Barta's bound for the XXZ model on a polyhedron of 12 quadrilaterals and 1 hexagon

For 16 spins 1/2, H = Σ (SᵢˣSⱼˣ + SᵢʸSⱼʸ + 2 SᵢᶻSⱼᶻ) over 27 bonds: the path 1–2–…–15, 1–6, 1–12, 2–5, 3–12, 4–15, 4–16, 6–9, 7–12, 8–11, 10–13, 10–16, 12–15, 14–16. Bound the lowest energy E with total Sᶻ = 1, and the step from E to the lowest energy with Sᶻ = 2.

Bounds are rounded outwards (lower ones down, upper ones up) unless marked “about”, and the stars' minima are rounded down. Errors and the step's range come from the printed bounds.

Rotating the sublattice {2,4,6,8,10,12,14} by π about z (Marshall) makes every exchange element −1/2, so E ≥ min Hψ/ψ for any ψ > 0 on the 11,440 configurations with 7 spins down. If a counts antiparallel bonds, ψ = 1 has Hψ/ψ = 13.5 − 1.5a. As a is at most 27 and averages 27×2×7×9/(16×15) = 567/40, −27 ≤ E ≤ −7.762.

Take ψ = tᵃ with t = 1.42. Exchanging an antiparallel bond's spins adds −½t^(the change in a) to the diagonal energy. The worst configuration at each a:
a | configurations | down spins of the worst | Hψ/ψ
27 | 1 | {2,4,6,8,10,12,14} | −13.5 − ½(9t⁻⁴ + 12t⁻⁵ + 6t⁻⁷) ≥ −15.904
23 | 9 | {4,5,6,8,10,12,14} | −9.5 − ½(t⁴ + 2t⁻¹ + 4t⁻³ + 6t⁻⁴ + 6t⁻⁵ + 4t⁻⁷) ≥ −14.365
22 | 18 | {1,2,4,8,10,12,14} | −8.5 − ½(t⁵ + 1 + 3t⁻² + 3t⁻³ + 4t⁻⁴ + 10t⁻⁵) ≥ −14.513
21 | 60 | {1,3,5,8,10,12,14} | −7.5 − ½(2t + 4t⁻¹ + 6t⁻² + 4t⁻³ + 3t⁻⁴ + 2t⁻⁵) ≥ −13.057
20 | 108 | {1,2,4,6,8,10,14} | −6.5 − ½(t⁷ + 1 + t⁻¹ + 5t⁻² + 6t⁻³ + 2t⁻⁴ + 4t⁻⁵) ≥ −16.053
19 | 210 | {1,2,4,7,8,10,14} | −5.5 − ½(2t³ + 2t + 4 + 2t⁻² + 6t⁻³ + t⁻⁴ + 2t⁻⁵) ≥ −13.624
18 | 507 | {2,3,4,6,8,10,13} | −4.5 − ½(t⁵ + t³ + t² + t + 1 + 3t⁻¹ + 3t⁻² + 4t⁻³ + t⁻⁴ + 2t⁻⁵) ≥ −13.832
17 | 885 | {1,2,3,8,10,12,14} | −3.5 − ½(2t⁵ + t⁴ + 2t⁻¹ + 4t⁻² + 4t⁻³ + 2t⁻⁴ + 2t⁻⁵) ≥ −14.121
16 | 1410 | {4…8,10,14} | −2.5 − ½(t⁷ + t⁴ + t³ + t + 1 + 2t⁻¹ + 3t⁻² + 3t⁻³ + t⁻⁴ + 2t⁻⁵) ≥ −15.264
15 | 1773 | {2,3,4,8,9,10,14} | −1.5 − ½(t⁷ + t⁵ + 2t² + 2 + 4t⁻¹ + 2t⁻² + 2t⁻³ + t⁻⁴) ≥ −15.601
14 | 1944 | {1,2,4,10,11,12,13} | −0.5 − ½(t⁵ + 2t⁴ + 2t³ + 2t + 1 + t⁻¹ + t⁻² + 3t⁻³ + t⁻⁵) ≥ −13.447
13 | 1788 | {1,3,5,10,11,12,13} | 0.5 − ½(2t⁵ + 2t⁴ + 2t³ + 2t + 2t⁻¹ + 2t⁻² + t⁻⁴) ≥ −14.946
12 | 1287 | {4,5,6,9,10,13,14} | 1.5 − ½(t⁷ + 2t⁴ + 3t³ + t + 1 + 2t⁻¹ + t⁻² + t⁻³) ≥ −15.019
11 | 825 | {4…9,14} | 2.5 − ½(t⁷ + 2t⁵ + 2t⁴ + t + 1 + 2t⁻¹ + 2t⁻²) ≥ −15.571
10 | 363 | {1,2,5,6,8,9,14} | 3.5 − ½(t⁷ + 2t⁵ + t⁴ + t³ + t² + 4) ≥ −14.568
9 | 195 | {1,2,3,10,11,12,13} | 4.5 − ½(4t⁵ + 3t⁴ + 2t³) ≥ −16.010
8 | 36 | {1,2,3,7,8,11,12} | 5.5 − ½(4t⁵ + 2t⁴ + 2t³) ≥ −12.977
7 | 18 | {1…6,9} | 6.5 − ½(3t⁵ + 3t³ + t²) ≥ −7.464
6 | 3 | {1,2,5…9} | 7.5 − ½(4t⁵ + 2t⁴) ≥ −8.113
So E ≥ −16.053. Raising t worsens the row a = 20, and lowering it a = 27. Numerically, those values of a hold 3.3% and 74% of the true state's weight.

For comparison, a star of d bonds with Sᶻ = m has its lowest level at −Δ/4 − ½√((d+1)²/4 + (Δ² − 1)m²) if |m| ≤ (d − 1)/2, where Δ = 2 is the zz coupling. Its polarized states, at Δd/4, lie higher. H is the sum of the stars of 3, 4 and 6 bonds around {2,4,6,8,10,12,14}, with the minima −0.5 − ½√(2² + 3×1²), −0.5 − ½√(2.5² + 3×1.5²) and −0.5 − ½√(3.5² + 3×2.5²), so E ≥ −3×1.823 − 3×2.303 − 3.284 = −15.662.

The eigenvector certifies −14.88538 ≤ E ≤ −14.88537. Barta's and Rayleigh's bounds, each optimized, with parameters counted after symmetry and errors relative to that upper end:
  tᵃ (1 parameter): −15.944 (7.1%) and −14.291 (4.0%)
  a factor per bond and site (9 parameters, 0.2 s): −15.080 (1.3%) and −14.592 (2.0%)
  + pairs at distance 2 (20 parameters, 0.2 s): −14.986 (0.68%) and −14.797 (0.59%)
  + all pairs (25 parameters, 0.2 s): −14.961 (0.51%) and −14.809 (0.51%)
Rayleigh's best t is about 1.843, and at its unrounded value Barta's bound is about −68.6.

With 6 spins down, such functions give [−12.501, −11.922]. So by them alone the step lies between −12.501 + 14.809 = 2.308 and −11.922 + 14.961 = 3.039. That sector's eigenvector certifies [−12.03202, −12.03201], and the two eigenvectors narrow the difference to [2.85335, 2.85337].